A correlation in the Ising model with couplings of both signs in a field on the trilayer square lattice with two types of bond

The infinite trilayer square lattice has sites A, B and C in each cell (x,y). With a bare letter meaning cell 0, the bonds of type 1 are the translates of A–A(1,0), A–A(0,1), A–B, B–C, C–C(1,0) and C–C(0,1); those of type 2 are the translates of B–B(1,0) and B–B(0,1). Each site has a spin + or −, and δᵢⱼ is 1 for equal spins and 0 otherwise, while uᵢ is 1 for + and 0 for −. The Boltzmann weight has a factor (3/4)^δᵢⱼ for each bond of type 1, (3/2)^δᵢⱼ for each bond of type 2 and 5^uᵢ for each site. Up to a shift of the energy's zero, that is H = −ΣJσᵢσⱼ − hΣσᵢ with βJ₁ = −0.144, βJ₂ = 0.203 and βh = 0.805. Bound ⟨δᵢⱼ⟩ on sites A and A(0,1), averaged over the lattice's symmetries, in any periodic Gibbs state.

Bounds are rounded outwards (lower ones down, upper ones up), and the gaps between them come from the printed numbers.

Averaging over lattice symmetries keeps a state Gibbs. In a Gibbs state any finite set of free sites has Boltzmann probabilities given its boundary (the Dobrushin–Lanford–Ruelle equations), but the boundary's distribution is unknown. So any quantity's average lies between its least and greatest conditional mean, and terms that average to zero by symmetry may be added to it first. The tables give these conditional means, with one boundary state for each distinct row of means, and in each ⟨X⟩ is the wanted average.

Let site 0 = A be free, with the boundary 1 = A(1,0), 2 = A(−1,0), 3 = A(0,1), 4 = A(0,−1), 5 = B. Take X = (δ₀₁ + δ₀₂ + δ₀₃ + δ₀₄)/4, Y = u₀ and V = (u₁ + u₂ + u₃ + u₄)/4. By symmetry ⟨Y⟩ = ⟨V⟩.
boundary | odds +:− | X | Y | V | X + (5/14)(Y − V) | X + (1/7)(Y − V)
+++++ | 1215:1024 | 0.54265 | 0.54265 | 1 | 0.3793 | 0.477
++++− | 135:64 | 135/199 | 135/199 | 1 | 0.564 | 0.632
+++−+ | 135:64 | 469/796 | 135/199 | 3/4 | 0.564 | 0.579
+++−− | 15:4 | 49/76 | 15/19 | 3/4 | 0.659 | 173/266
++−−+ | 15:4 | 1/2 | 15/19 | 1/2 | 0.603 | 0.541
++−−− | 20:3 | 1/2 | 20/23 | 1/2 | 0.632 | 0.553
+−−−+ | 20:3 | 29/92 | 20/23 | 1/4 | 0.536 | 0.404
+−−−− | 320:27 | 0.289 | 320/347 | 1/4 | 0.529 | 0.385
−−−−+ | 320:27 | 27/347 | 320/347 | 0 | 0.407 | 0.210
−−−−− | 5120:243 | 0.0453 | 0.9547 | 0 | 0.386 | 0.182
X + (5/14)(Y − V) is least at +++++, so ⟨X⟩ ≥ 0.3793. X + (1/7)(Y − V) is greatest at +++−−, so ⟨X⟩ ≤ 173/266.

Using every such identity gives a linear program for the boundary states' probabilities. Each row below adds one set of free sites, which replaces any that it contains. Gaps are relative to |⟨δᵢⱼ⟩ − 1/2|, the distance from random states, which is 0.0281 at the last row's midpoint.
region added | unknowns | ⟨δᵢⱼ⟩ ≥ | ⟨δᵢⱼ⟩ ≤ | gap | time
each single site | 30 | 0.392 | 0.581 | 673% | 0.02 s
A, A(0,1) | 106 | 0.512 | 0.550 | 135% | 0.02 s
A, B | 198 | 0.513 | 0.549 | 128% | 0.04 s
B, B(0,1) | 414 | 0.513 | 0.546 | 117% | 0.1 s
A, A(1,0), A(0,1) | 870 | 0.523 | 0.537 | 50% | 1 s
A, A(0,1), A(0,2) | 1,494 | 0.5239 | 0.5328 | 32% | 5 s
A, A(1,0), A(0,1), A(1,1) | 1,520 | 0.5239 | 0.5325 | 31% | 5 s
A(1,−1), A, A(1,0), A(2,0), A(1,1) | 2,132 | 0.5241 | 0.5321 | 28% | 13 s
A(1,−1), A, A(1,0), B(1,0), A(2,0), A(1,1) | 2,022 | 0.5243 | 0.5318 | 27% | 10 s

In row 3, the range is [0.453, 0.857] from one region and its own symmetries alone, [0.496, 0.564] with identities between single sites and [0.512, 0.549] with those between pairs. With the weight (3/4)^(δᵢⱼ) changed to w^(δᵢⱼ), row 3 gives [0.079, 0.431] at w = 2/5, [0.334, 0.480] at w = 3/5, [0.589, 0.601] at w = 5/6 and [0.652, 0.655] at w = 10/11.